A renormalized lower bound for the XXZ chain with second-neighbour Ising bonds

Each site n ∈ ℤ has a spin ½, with Pauli matrices Xₙ, Yₙ, Zₙ, and

H = Σₙ [XₙXₙ₊₁ + YₙYₙ₊₁ + 0.25 ZₙZₙ₊₁ + 0.5 ZₙZₙ₊₂].

Bound the ground-state energy per site, e, by consistent marginals that a matrix-product tensor compresses.

Bounds are rounded outwards (lower ones down, upper ones up). Gaps come from the printed numbers.

Turning every second spin by π about y makes the summand −XₙXₙ₊₁ + YₙYₙ₊₁ − 0.25 ZₙZₙ₊₁ + 0.5 ZₙZₙ₊₂, and all below is in that frame. Take the matrix-product state with A(↑) = [[4, −2], [−2, −1]] and A(↓) = [[4, 2], [2, −1]]. On the entries 11, 12, 22 of a symmetric M, its transfer map M → ΣAMAᵀ is [[32, 0, 8], [0, 0, 0], [8, 0, 2]], with leading eigenvalue 34. Contracting with the fixed point [[0.800, 0], [0, 0.200]] (shown rounded) on both sides gives ⟨XₙXₙ₊₁⟩ = 0.7785, ⟨YₙYₙ₊₁⟩ = −0.4706, ⟨ZₙZₙ₊₁⟩ = 0.3664 and ⟨ZₙZₙ₊₂⟩ = 0.0000, so e ≤ −1.3407. Bond dimension χ = 48 gives e ≤ −1.3959. The best product state found has −1.0000, which puts the correlation energy at about 0.3959. Gaps to −1.3959, in brackets below, are fractions of that.

Minimizing the energy over density matrices of a window whose left and right marginals agree gives e ≥ −1.589 on 3 sites (49%), −1.589 on 4 (49%), −1.466 on 5 (18%), −1.466 on 6 (18%), −1.436 on 7 (10%) and −1.436 on 8 (10%), the last in 12 s.

Beyond six sites, keep only ω = (1⊗W⊗1)ρ(1⊗W⊗1)ᵀ, of side 4χ², where W sends the inner spins to the product of their matrices: ↑↑ → [[20, −6], [−6, 5]], ↑↓ → [[12, 10], [−10, −3]], ↓↑ → [[12, −10], [10, −3]], ↓↓ → [[20, 6], [6, 5]], and so on. If R and L multiply in one more spin's matrix on the right and on the left, the next length's ω′ ⪰ 0 has tr_right ω′ = (1⊗R)ω(1⊗R)ᵀ and tr_left ω′ = (L⊗1)ω(L⊗1)ᵀ. The state is also averaged over the rotation by π about z and the rotation by π about x, which the six-site ρ must respect. The true state meets all these conditions whatever the tensor, so each entry below is a lower bound on e. A column ends when it stalls, closes the gap or reaches a preset length.

sites | side of ρ | the tensor above | a χ = 3 tensor with energy −1.382 | a χ = 4 tensor with energy −1.3885
8 | 256 | −1.437 (10%), 0.2 s | −1.437 (10%), 0.6 s | −1.436 (10%), 3 s
12 | 4096 | −1.423 (6.8%), 0.3 s | −1.416 (5.1%), 1 s | −1.414 (4.6%), 19 s
16 | 65536 | −1.420 (6.1%), 0.5 s | −1.409 (3.3%), 3 s | −1.407 (2.8%), 31 s
24 | 2²⁴ | −1.420 (6.1%), 0.8 s | −1.40461 (2.2%), 5 s | −1.4028 (1.7%), 56 s
32 | 2³² | −1.420 (6.1%), 1 s | −1.4039 (2.0%), 7 s | not run

Compression leaves a gap of 0.0069 at best in this table, 5.8 times smaller than the 0.0401 of eight full sites. A random χ = 2 tensor gives −1.425 (7.4%) on 12 sites. Altogether −1.4028 ≤ e ≤ −1.3959. The lower bound comes from the table's entry for 24 sites and χ = 4, and the upper from the state with χ = 48, by separate certificates that are not printed.

uncertified mean, in the turned frame | optimum on 24 sites, χ = 4 | a trial state of large χ
XₙXₙ₊₁ | 0.6300 | 0.6268
YₙYₙ₊₁ | −0.6262 | −0.6244
ZₙZₙ₊₁ | 0.3610 | 0.3591
ZₙZₙ₊₂ | −0.1127 | −0.1099